Proving the ground-state spin of a linear σ bridge between a t₂g³ ion with an empty e_g orbital and an e_g³ ion as the crystal field varies

The cluster has seven orbitals and eight electrons, with model parameters in eV:
- ion A: orbitals xz, yz, xy and z² at ε = −6, with z² raised by 2; U = 6, J = 1
- ligand L: orbital z at ε = −3; U = 3
- ion B: orbitals z² and x²−y² at ε = −9, with z² raised by 1; U = 6, J = 1
Each atom has Σ εᵢnᵢ + U Σ nᵢ↑nᵢ↓, plus Kanamori's (U − 5J/2)nᵢnⱼ − 2J Sᵢ·Sⱼ + J(c†ᵢ↑c†ᵢ↓cⱼ↓cⱼ↑ + h.c.) for each pair of its orbitals. The hopping −t Σσ (c†ᵢσ cⱼσ + h.c.) has t = 1.5 for A(z²)–L(z) and B(z²)–L(z).

Let H(λ) be this Hamiltonian with λ eV added to the level of A(xz). E(S) is the finite model's lowest energy with eight electrons and total spin S. Which spin is lowest at each point of 1.5 ≤ λ ≤ 4?

Lower bounds are rounded down, intervals where the spin is proved are rounded inwards, and those that contain a crossing outwards. Percentages come from the printed intervals.

Values on a grid prove nothing in between, but each E is a minimum of functions linear in λ, and so is concave. It therefore lies above the chord through any two lower bounds, between their points, and below the straight line ⟨H(λ)⟩ of any one trial state, whose slope is that state's occupation of the raised orbitals. The lower bounds below come from verified Cholesky factorizations (the numbers of multiplets are 588 for S = 1 and 140 for S = 2; 0.9 s in all), and the lines from the lowest state at each point, rounded upwards.

λ | E(1) ≥ | line above E(1) | E(2) ≥ | line above E(2) | other spins ≥
1.5 | −24.5497 | −26.0496 + 1.0001λ | −24.5895 | −26.0894 + 1.0001λ | −22.4196
2 | −24.0497 | −26.0496 + 1.0001λ | −24.0895 | −26.0894 + 1.0001λ | −22.3733
2.2 | −23.8497 | −26.0496 + 1.0001λ | −23.8895 | −26.0894 + 1.0001λ | −22.3601
2.3 | −23.7497 | −26.0496 + 1.0001λ | −23.7895 | −26.0894 + 1.0001λ | −22.3543
2.36 | −23.7182 | −23.7192 + 0.0005λ | −23.7295 | −26.0894 + 1.0001λ | −22.3510
2.372 | −23.7182 | −23.7191 + 0.0005λ | −23.7175 | −26.0894 + 1.0001λ | −22.3504
2.5 | −23.7182 | −23.7191 + 0.0005λ | −23.6145 | −23.6151 + 0.0003λ | −22.3440
3 | −23.7180 | −23.7189 + 0.0004λ | −23.6144 | −23.615 + 0.0003λ | −22.3239
4 | −23.7177 | −23.7186 + 0.0003λ | −23.6142 | −23.6148 + 0.0002λ | −22.2984

Between λ = 2.36 and 2.372, the chord under E(1) minus the line −26.0894 + 1.0001λ above E(2) goes from 0.010964 to −0.0010372, which gives S = 2 from 2.36 up to 2.3709. The points were chosen one at a time, each near the middle of a long stretch that was still open. Using every interval's chords and the lines from its two ends, they decide this much:

point added | proved | share of the range left open
1.5 and 4 | S = 2 on (1.5, 1.55); S = 1 on (3.74, 4) | 88%
3 | S = 2 on (1.5, 1.58); S = 1 on (2.85, 4) | 51%
2 | S = 2 on (1.5, 2.05); S = 1 on (2.79, 4) | 30%
2.5 | S = 2 on (1.5, 2.11); S = 1 on (2.4, 4) | 12%
2.2 | S = 2 on (1.5, 2.27); S = 1 on (2.39, 4) | 4.8%
2.3 | S = 2 on (1.5, 2.346); S = 1 on (2.382, 4) | 1.4%
2.36 | S = 2 on (1.5, 2.3709); S = 1 on (2.374, 4) | 0.12%
2.372 | S = 2 on (1.5, 2.3709); S = 1 on (2.3715, 4) | 0.024%

The quintet and the triplet cross somewhere in 2.3709 ≤ λ ≤ 2.3715. At λ = 2.372 their lines' slopes are 1.0001 and 0.0005, so raising λ favours the triplet.